How a potential on C2 polarizes the rest of oxazole

Oxazole, C₃H₃NO, is the planar ring O–CH–N–CH–CH, numbered 1 to 5 in that order. The ring atoms lie on a circle in the yz plane, with z pointing from its centre to O1 and numbers increasing from +z towards +y, and outside bonds are radial. It has O1–C2 = 1.35, C2–N3 = 1.30, N3–C4 = 1.37, C4–C5 = 1.38, C5–O1 = 1.34 and C–H = 1.09 Å. Ĥ is the Coulomb Hamiltonian of 6 π electrons (30 more are frozen) in 5 orbitals: π₁² π₂² π₃² of Hartree–Fock (RHF) in cc-pVDZ, and the 2 virtual π combinations closest to the STO-3G space. Its rounded integrals define a finite-basis problem, not the continuum one. Energies are in Eh, with totals counted from E(RHF) = −244.641 Eh. The Fock levels are π₁ −0.662 (57% on O1), π₂ −0.447 (46% on N3), π₃ −0.337 (40% on C5), π₄ 0.235 (37% on C2) and π₅ 0.328 (39% on C4). Percentages are uncertified weights of orbitals on atoms and, below, of vectors in excitations i → a of the RHF determinant (only the largest are listed).

ψ is the lowest of 50 ¹A′ states (in Cs), with energy E₀. Let O_b be the number of π electrons on atom b, in Löwdin-orthogonalized projections of the valence STO-3G functions. Adding −εO_a to Ĥ, where a is C2, changes ⟨O_b⟩ by εR_b to first order. Bound R_b, first when b is C4. Bounds are rounded outwards. Widths are taken from the printed bounds; other table entries, intermediate steps and diagnostics use unrounded values.

As an exception, the self-response's ratio to the uncoupled one comes from the printed numbers. Its range is rounded outwards.

R_b = 2⟨f|K⁻¹|g⟩, where K = Ĥ − E₀, and f and g are the parts of O_aψ and O_bψ orthogonal to ψ. An untimed diagonalization, then verified, supplies ψ and the gap in K ⪰ Δ for each symmetry in which f has a part:
symmetry | states | lowest state | Δ | f consists of | ‖f‖ | ‖g‖ | ⟨f, g⟩
¹A′ | 49 | 30% π₃ → π₅ | 0.324 | 35% π₃ → π₄ and 27% π₁ → π₄ | 0.5988 | 0.6006 | 0.001

For any x and y, with residuals r = f − Kx and s = g − Ky, J = ⟨f, y⟩ + ⟨x, s⟩ is off by ⟨r|K⁻¹|s⟩. As ‖2K⁻¹ − 1/Δ‖ ≤ 1/Δ, R_b lies in 2J + (⟨r, s⟩ ± ‖r‖‖s‖)/Δ (Barnsley–Robinson). With x = y = 0 this is (0.001010 ± 0.5988×0.6006)/0.324 ≈ [−1.11, 1.12]. Taking x = f/ω, with f's mean excitation energy ω = 0.522, and y likewise, gives 0.0108 + (0.006929 ± 0.1542×0.1155)/0.324 ≈ [−0.03, 0.09]. Later rows make J stationary in larger spaces: the span of O_cψ over all atoms c, or excitations of the determinant. Widths are relative to the uncertified R_b = 0.0404.
x and y | dimension | ms | 2J | centre shift | ± | R_b | relative width | R_a
x = y = 0 | 0 | 0.5 | 0 | 0.003 | 1.11 | [−1.11, 1.12] | 5520% | [0.00, 2.22]
x ∝ f, y ∝ g | 1 | 0.5 | 0.011 | 0.021 | 0.055 | [−0.03, 0.09] | 297% | [1.37, 1.53]
span of all O_cψ | 4 | 0.8 | 0.015 | 0.022 | 0.0496 | [−0.013, 0.087] | 248% | [1.39, 1.52]
singles | 6 | 0.6 | 0.077 | −0.069 | 0.293 | [−0.29, 0.31] | 1490% | [1.27, 1.89]
up to doubles | 27 | 0.8 | 0.052 | −0.02 | 0.171 | [−0.14, 0.21] | 866% | [1.38, 1.70]
up to triples | 43 | 1 | 0.0408 | −0.0013 | 0.0065 | [0.033, 0.047] | 35% | [1.457, 1.475]

2J is no bound off the diagonal: it is too high in the row 'singles' and too low in 'x ∝ f, y ∝ g'. The 4 vectors made from the correlated ψ give an interval 3.5 times narrower than the 27 excitations of the determinant.

For all atoms, beside the uncertified sum over uncoupled RHF orbitals:
b | bonds from C2 | ⟨f, g⟩ | uncoupled | x ∝ f, y ∝ g | span of all O_cψ | up to triples | first of all the trial spaces to fix the sign
C2 | 0 | 0.3585 | 1.442 | [1.37, 1.53] | [1.39, 1.52] | [1.457, 1.475] | x ∝ f, y ∝ g
O1 | 1 | −0.1024 | −0.225 | [−0.42, −0.30] | [−0.412, −0.311] | [−0.380, −0.355] | x ∝ f, y ∝ g
N3 | 1 | −0.2288 | −0.907 | [−0.913, −0.812] | [−0.912, −0.820] | [−0.877, −0.862] | x ∝ f, y ∝ g
C4 | 2 | 0.0010 | −0.010 | [−0.03, 0.09] | [−0.013, 0.087] | [0.033, 0.047] | up to triples
C5 | 2 | −0.0282 | −0.301 | [−0.33, −0.18] | [−0.33, −0.20] | [−0.277, −0.260] | x ∝ f, y ∝ g

Alternation of the sign with the number of bonds provably fails at C5. The uncoupled estimate has the wrong sign at C4. By the best bounds on R_a, the self-response is 1.01 to 1.03 times the uncoupled one.